Sharing the kinetic energy among the terms of a Coulomb-plus-two-thirds-power potential for bottomonium

In the continuum in three dimensions, H = −0.2∇² + V(r), in GeV and GeV⁻¹, for two quarks of mass 5, with V(r) = −0.4/r + 0.4r^(2/3). Bound the lowest level E for ℓ = 0, ℓ = 1 and ℓ = 3 by splitting H into two one-term problems. Errors, in brackets, are relative to the kinetic energy.

Bounds are rounded outwards (lower ones down, upper ones up), and the scaled levels ε are rounded down. Errors come from the printed numbers.

Give each term a share x of T = −0.2∇². The lowest level of a sum is at least the sum of the lowest levels, which by scaling are 0.8ε/x for −0.4/r and 0.2·2^(3/4) x^(1/4) ε for 0.4r^(2/3). Each ε is the level for coefficients of unit size. It depends on λ, where the centrifugal term is (λ² − ¼)/r². For −1/r, ε = −1/(1 + 2λ)². Validated node counts bound ε from below in the other cases. The best shares make ⟨T⟩ equal in the pieces' own ground states. Next, λ²/r² can have its own shares y, so that a piece's kinetic part is proportional to x(−d²/dr² − 1/(4r²)) + yλ²/r², and its own λ is λ√(y/x). The best y make the pieces agree on ⟨1/r²⟩ too. Moments are uncertified, as is a piece's slack, which is its energy in the true state minus its lowest level. Errors are measured from the middle of the true level's interval.

For ℓ = 0, λ = 0.5, and the true level has 0.227786 < E < 0.227787, ⟨T⟩ ≈ 0.414 and ⟨1/r²⟩ ≈ 3.78. With ε = −0.25 and 2.0223, equal shares give −0.40000 + 0.57199, or E ≥ 0.171 (14%), and ⟨T⟩ ≈ 0.800 and 0.286. Shares 0.695 and 0.305 give −0.2878 + 0.5055, or E ≥ 0.217 (2.6%), with ⟨T⟩ ≈ 0.414 and 0.414, and ⟨1/r²⟩ ≈ 4.14 and 3.09. With both kinds of share:
term | x | y | own λ | ε | level | ⟨1/r²⟩ | share of slack
−0.4/r | 0.59 | 0.808 | 0.58513 | −0.212315 | −0.28788 | 3.84 | 43%
0.4r^(2/3) | 0.41 | 0.192 | 0.34216 | 1.89956 | 0.51127 | 3.85 | 57%
This sums to E ≥ 0.2233 (1.1%), so y removes 58% of the error. The radial function exp(−½r/b) has ⟨H⟩ ≈ 0.05/b² − 0.2/b + 0.80244b^(2/3). At b = 0.344 that is 0.42253 − 0.58140 + 0.39396, so E ≤ 0.2351 (1.8%). The radial function exp(−½(r/b)^1.2) has ⟨H⟩ ≈ 0.0934046/b² − 0.271637/b + 0.633842b^(2/3). At b = 0.475 that is 0.413982 − 0.571867 + 0.385872, so E ≤ 0.22799 (0.049%).

For ℓ = 1, λ = 1.5, and the true level has 0.6715019 < E < 0.6715020, ⟨T⟩ ≈ 0.325 and ⟨1/r²⟩ ≈ 0.492. With ε = −0.0625 and 2.67463, equal shares give −0.1000 + 0.7565, or E ≥ 0.656 (4.8%), and ⟨T⟩ ≈ 0.200 and 0.378. Shares 0.391 and 0.609 give −0.12788 + 0.79473, or E ≥ 0.6668 (1.4%), with ⟨T⟩ ≈ 0.327 and 0.326, and ⟨1/r²⟩ ≈ 0.545 and 0.467. With both kinds of share:
term | x | y | own λ | ε | level | ⟨1/r²⟩
−0.4/r | 0.23 | 0.46 | 2.1213 | −0.0363832 | −0.126550 | 0.495
0.4r^(2/3) | 0.77 | 0.54 | 1.2562 | 2.53085 | 0.797428 | 0.494
This sums to E ≥ 0.67087 (0.19%), so y removes 87% of the error. The radial function r exp(−½(r/b)^1.4) has ⟨H⟩ ≈ 0.19606056/b² − 0.19564183/b + 0.7082186b^(2/3). At b = 0.776 that is 0.3255868 − 0.2521158 + 0.5980559, so E ≤ 0.671527 (0.0077%).

For ℓ = 3, λ = 3.5, and the true level has 1.0997046 < E < 1.0997047, ⟨T⟩ ≈ 0.358 and ⟨1/r²⟩ ≈ 0.120. With ε = −0.015625 and 3.64725, equal shares give −0.0250 + 1.0316, or E ≥ 1.006 (26%), and ⟨T⟩ ≈ 0.0500 and 0.516. Shares 0.187 and 0.813 give −0.06684 + 1.16491, or E ≥ 1.0980 (0.48%), with ⟨T⟩ ≈ 0.357 and 0.358, and ⟨1/r²⟩ ≈ 0.128 and 0.118. With both kinds of share:
term | x | y | own λ | ε | level | ⟨1/r²⟩
−0.4/r | 0.087 | 0.207 | 5.3988 | −0.00718488 | −0.0660679 | 0.119
0.4r^(2/3) | 0.913 | 0.793 | 3.2619 | 3.5454 | 1.1656963 | 0.120
This sums to E ≥ 1.099628 (0.021%), so y removes 96% of the error. The radial function r³ exp(−½(r/b)^1.5) has ⟨H⟩ ≈ 0.3647202/b² − 0.1337632/b + 0.86886354b^(2/3). At b = 1.01 that is 0.3575338 − 0.1324388 + 0.8746464, so E ≤ 1.099742 (0.010%).